Delsarte–Yudin bounds for 42 particles on the sphere S³ with the flat-topped repulsion exp(−(r/1.5)³)

N = 42 classical particles lie on the unit sphere in ℝ⁴, and r is the chord between two. The energy E sums exp(−(r/1.5)³) over all 861 pairs, and E₀ is its minimum. Particles may coincide.

Bounds, including those on the energy's second difference in N, are rounded outwards (lower ones down, upper ones up). Gaps and the slack on the trial come from the printed bounds.

Write exp(−(r/1.5)³) as f(t), with t = x·y = 1 − r²/2. The zonal polynomials of S³ are P₁ = t, P₂ = (4t² − 1)/3, P₃ = 2t³ − t, P₄ = (16t⁴ − 12t² + 1)/5, P₅ = (16t⁵ − 16t³ + 3t)/3, … By the addition theorem, each structure factor S_k = 1 + (1/21) Σ_pairs P_k(t) is a sum of squares. For h = Σ c_k P_k,
E = 882 c₀ − 21 h(1) + Σ_pairs (f − h) + 21 Σ_(k≥1) c_k S_k,
so E₀ ≥ 882 c₀ − 21 h(1) if h ≤ f and c₁, c₂, … ≥ 0. Numerically f = 0.473 + 0.507 P₁ + 0.106 P₂ − 0.0437 P₃ − 0.0291 P₄ − 0.00821 P₅ − 0.00226 P₆ + … The negative P₃ term rules out h = f.

Linear programs find h, and interval arithmetic proves h ≤ f. The dual optimum (uncertified) gives a particle w partners at each contact point t, and its first negative S_k shows the least degree worth trying next.
degree | t (w) with w ≥ 0.01 | f(t) | lower bound | next S_k ≤ −0.002 (k ≤ 20) | seconds
1 | −0.024 (41) | 0.42 | 361.1 | S₂ = −13 | 0.05
2 | −0.25 (33.6), 1 (7.4) | 0.31, 1 | 374.129 | – | 0.04

The best of 300 descents puts the particles on 5 sites, to within r = 0.02: 2 sites holding 9 and 3 sites holding 8. Pairs of sites lie at t = −0.291 (×1), −0.257 (×6), −0.221 (×3). Its S_k start 0.0033, 0.077, 16, 10, 2.7, 9.4. Its verified energy gives 374.129 ≤ E₀ ≤ 374.316. Random positions average 407.68, so the correlation energy (the amount that the upper bound saves) is 33.36. Relative to the correlation energy, the gap is 40% at degree 1 and 0.56% at 2.

A short certificate is exactly
h = 0.44799 + 0.4822 P₁ + 0.0698 P₂,
with h ≤ f proved on 22 subintervals. It has h(1) = 0.99999 against f(1) = 1, so E₀ ≥ 374.127. Its slack on the trial is 0.189. From unrounded values, the S_k supply 78.0% of that, including S₁ (17.7%) and S₂ (60.3%). The table shares out the rest, assigning the trial's pairs to the nearest local minimum of f − h.
t | P₁, P₂ | f | h | pairs | share of slack
−0.25 | −0.25, −0.25 | 0.30999 | 0.30999 | 705 | 21.2%
1 | 1, 1 | 1.00000 | 0.99999 | 156 | 0.8%

The same h gives E₀ ≥ 0.223995N² − 0.499995N for every N.
N | lower | trial's sites × occupancy | upper
40 | 338.39220 | 5×8 | 338.39386
41 | 356.035 | 1×9 + 4×8 | 356.165
42 | 374.127 | 2×9 + 3×8 | 374.316
43 | 392.666 | 3×9 + 2×8 | 392.851
44 | 411.654 | 4×9 + 1×8 | 411.775
With the best bounds for 42, this puts E₀(43) − 2E₀(42) + E₀(41) between 0.06 and 0.76.

Must particles come close? If all pairs have r ≥ r₀, h ≤ f is only needed there, and degree 20 gives E ≥ 374.149 for r₀ = 0.02, E ≥ 374.253 for r₀ = 0.05 and E ≥ 374.606 for r₀ = 0.1. The last exceeds the upper bound, so every ground state has a pair with r < 0.1.